Building the Kantorovich potential of three electrons on 6 sites of a Lieb lattice

A finite lattice model has three electrons, at most one per site. The sites are A (0,0), B (1,0), C (0,1), D (0,2), E (1,2), F (0,3):

  A B
  C
  D E
  F

The softened Coulomb pair energy 120/√(r² + 2) is rounded to w = 69, 60, 49, 45, 36, 35 at squared distances r² = 1, 2, 4, 5, 9, 10. The mean occupations are ρ = A 0.95, B 0.6, C 0.6, D 0.35, E 0.3, F 0.2. A plan is a mixture of configurations (lists of occupied sites) with these means, and V is the least mean repulsion of any plan. No quantum state with these occupations has less.

The pair energies are
   B  C  D  E  F
A 69 69 49 45 36
B    60 45 49 35
C       69 60 49
D          69 69
E             60

Given any potential u on the sites, call a configuration's repulsion minus its sum of u its net energy. If c is the lowest of the 20 net energies, averaging gives V ≥ c + Σ u_i ρ_i. Start from the Fermi–Amaldi potential, 2/3 of Σ_{j≠i} w_ij ρ_j, rounded: u = A 80, B 93, C 102, D 100, E 96, F 85. The lowest is BCF, with c = 144 − 93 − 102 − 85 = −136, so V ≥ −136 + 273.8 = 137.8.

If every lowest configuration has at most k electrons in a set S, but ρ(S) > k, raising u on S by δ gains δ(ρ(S) − k), until a fuller configuration ties. Each step scans many sets for an S with a large gain. It lists the configurations that are lowest, then one that ties with them soonest and its present net energy.
1. S = A has ρ = 0.95 but gets none from BCF. AEF has 1 there, at 141 − 80 − 96 − 85 = −120, so δ = 16. Now u = (96, 93, 102, 100, 96, 85), c = −136, V ≥ 153.
2. S = ABC has ρ = 2.15 but gets at most 2 from AEF, BCF. ABC has 3 there, at 198 − 96 − 93 − 102 = −93, so δ = 43. Now u = (139, 136, 145, 100, 96, 85), c = −222, V ≥ 159.45.
3. S = DE has ρ = 0.65 but gets none from ABC, BCF. ABD has 1 there, at 163 − 139 − 136 − 100 = −212, so δ = 10. Now u = (139, 136, 145, 110, 106, 85), c = −222, V ≥ 165.95.
4. S = ACDEF has ρ = 2.4 but gets 2 from ABC, ABD, BCF. ACE has 3 there, at 174 − 139 − 145 − 106 = −216, so δ = 6. Now u = (145, 136, 151, 116, 112, 91), c = −234, V ≥ 168.35.
5. S = AF has ρ = 1.15 but gets 1 from ABC, ABD, ACE, BCF. ACF has 2 there, at 154 − 145 − 151 − 91 = −233, so δ = 1. Now u = (146, 136, 151, 116, 112, 92), c = −235, V ≥ 168.5.
6. S = ABEF has ρ = 2.05 but gets 2 from ABC, ABD, ACE, ACF, BCF. ABF has 3 there, at 140 − 146 − 136 − 92 = −234, so δ = 1. Now u = (147, 137, 151, 116, 113, 93), c = −237, V ≥ 168.55.

The lowest configurations can now be mixed into ρ, and such a plan attains the bound:
probability | configuration | repulsion | sum of u
0.35 | ABD | 69 + 49 + 45 = 163 | 400
0.3 | ACE | 69 + 45 + 60 = 174 | 411
0.15 | ABC | 69 + 69 + 60 = 198 | 435
0.1 | ACF | 69 + 36 + 49 = 154 | 391
0.05 | ABF | 69 + 36 + 35 = 140 | 377
0.05 | BCF | 60 + 35 + 49 = 144 | 381
Hence V = 0.35·163 + 0.3·174 + 0.15·198 + 0.1·154 + 0.05·140 + 0.05·144 = 168.55, which is 36.98 below the mean field, Σ_{i<j} w_ij ρ_i ρ_j ≈ 205.53. Relative to that 36.98, the gap was 83% initially, 42% after step 1, 7.0% after step 3 and 0.14% after step 5.

An error in the potential leaves the bound valid, at this price:
change | a lowest configuration | change in c | change in Σ u_i ρ_i | loss
u_A + 5 | ABC | −5 | 4.75 | 0.25
u_A − 5 | BCF | 0 | −4.75 | 4.75
u_B + 5 | ABC | −5 | 3 | 2
u_B − 5 | ACE | 0 | −3 | 3
u_C + 5 | ABC | −5 | 3 | 2
u_C − 5 | ABD | 0 | −3 | 3
u_D + 5 | ABD | −5 | 1.75 | 3.25
u_D − 5 | ABC | 0 | −1.75 | 1.75